One electron on the bare nuclei of thionyl chloride

The 4 nuclei of Cl₂OS are fixed by this idealized Z-matrix, in bohr and degrees:
O1
S2 O1 2.85
Cl3 S2 3.8 O1 99
Cl4 S2 3.8 O1 99 Cl3 −100
One nonrelativistic electron in ℝ³ has H = −½Δ − Σ Zᵢ/rᵢ in atomic units. We enclose the deepest levels of this ion, Cl₂OS⁵⁷⁺.

Bounds are rounded outwards (lower ones down, upper ones up). Percentages come from the printed numbers.

Near a nucleus Z, the other 3 attract by Φ + U₁ + U₂ + …, where the multipole Uₗ has the angular mean square (Mₗrˡ)²/(2l+1), so M₁ is the field. Its 1s level should be near e = −Z²/2 − Φ. Distances are shown rounded, but all sums use them unrounded.
S2: Φ = 8/2.85 + 2×17/3.8 ≈ 11.754, so e ≈ −139.754. The fields, 1.2 from Cl3, 1.2 from Cl4 and 0.98 from O1, combine to M₁ = 1.62; M₂ = 0.152 and M₃ = 0.199.
Cl3 and Cl4: Φ = 8/5.09 + 16/3.8 + 17/5.75 ≈ 8.737, so e ≈ −153.237. The fields at Cl3, 1.1 from S2, 0.51 from Cl4 and 0.31 from O1, combine to M₁ = 1.79; M₂ = 0.366 and M₃ = 0.080.

Cutting space into disjoint balls and their exterior, with Neumann conditions, lowers every level. For a nucleus alone in a ball of radius d, the slopes of hydrogen's regular s and p solutions at Zd give floors, in units of Z²: Cl (d = 0.9) has its first two levels above −0.501×289 and −0.126×289; S (d = 0.8) has its first two levels above −0.501×256 and −0.129×256; O (d = 0.6) has no level under −0.509×64. In S2's ball the others attract by at most Σ Z/(distance − 0.8) ≈ 8/2.05 + 2×17/3, which rounds up to 15.3. The exterior's potential is harmonic, so it is lowest on some ball's surface. For each ball, here are that attraction, the floors under its first two levels, and the floor under the potential on its surface.
ball | others | first | second | surface
O1 | 14.7 | −47.3 | – | −28.1
S2 | 15.3 | −143.6 | −48.4 | −35.3
Cl3, Cl4 | 11.0 | −155.8 | −47.5 | −29.9
So at most 3 levels lie under ρ = −48.4, set by S2's second level, and the ground energy is at least −155.8, against −1682 for the united atom. The balls tried give no ρ a full hartree above the 1s levels of O, so those aren't enclosed.

With that count, Temple's lower bound lies about σ²/(−48.4 − e) under the energy of a trial function with variance σ². A plain 1s has σ² ≈ M₁²/Z² + 9M₂²/2Z⁴ + 45M₃²/Z⁶. The factor 1 + Σ Uₗ(1/(lZ²) + r/((l+1)Z)), over l ≤ L, cancels those multipoles and gains about 9M₁²/4Z⁴ + 15M₂²/2Z⁶ + 525M₃²/8Z⁸.
S2: σ² ≈ 1.62²/256 + 0.152²/14564 + 0.199²/372827 ≈ 0.010, and with every remainder bounded it is at most 0.011, costing 0.011/91.4 = 0.00012. Polarizing gains 9.0×10⁻⁵ + 1.0×10⁻⁸ + 6.1×10⁻¹⁰, and leaves σ² ≤ 1.4×10⁻⁶, 1.7×10⁻⁷, 5.9×10⁻⁸ for L = 1, 2, 3.
Cl3 and Cl4: σ² ≈ 1.79²/289 + 0.366²/18560 + 0.080²/536390 ≈ 0.011, and with every remainder bounded it is at most 0.012, costing 0.012/105 = 0.00011. Polarizing gains 8.6×10⁻⁵ + 4.2×10⁻⁸ + 6.0×10⁻¹¹, and leaves σ² ≤ 8.1×10⁻⁶, 6.8×10⁻⁸, 5.4×10⁻⁸ for L = 1, 2, 3.

Lehmann's method treats the 3 functions together: if (H−λ)(H−ρ) is negative on the span of m of them, m levels lie between λ and ρ. Terms between sites are bounded by Cauchy–Schwarz. This and Ritz's upper bounds take 0.2 s of interval arithmetic. The table has each level's enclosure without polarization, its widths before rounding as L grows, and the best enclosure.
level | near | L=0 | widths at L=1, 2, 3 | best | width/Φ
1 | Cl3/Cl4 | [−153.23744, −153.23732] | 8×10⁻⁸, 6×10⁻¹⁰, 5×10⁻¹⁰ | [−153.237414042, −153.237414041] | 1×10⁻⁸%
2 | Cl3/Cl4 | [−153.23744, −153.23732] | 8×10⁻⁸, 6×10⁻¹⁰, 5×10⁻¹⁰ | [−153.237414042, −153.237414041] | 1×10⁻⁸%
3 | S2 | [−139.75450, −139.75438] | 1×10⁻⁸, 2×10⁻⁹, 6×10⁻¹⁰ | [−139.754475743, −139.754475741] | 2×10⁻⁸%

Cl3 and Cl4, 5.75 apart, have an element of H − e of at most 5×10⁻¹⁷ between their functions. Levels 1 and 2 aren't resolved, and differ by at most 1.0×10⁻⁹. To more digits S2's e is in [−139.7543860, −139.7543859], so level 3 lies between 8.97×10⁻⁵ and 8.99×10⁻⁵ below it. The balls' −155.8 was 1.7% too low.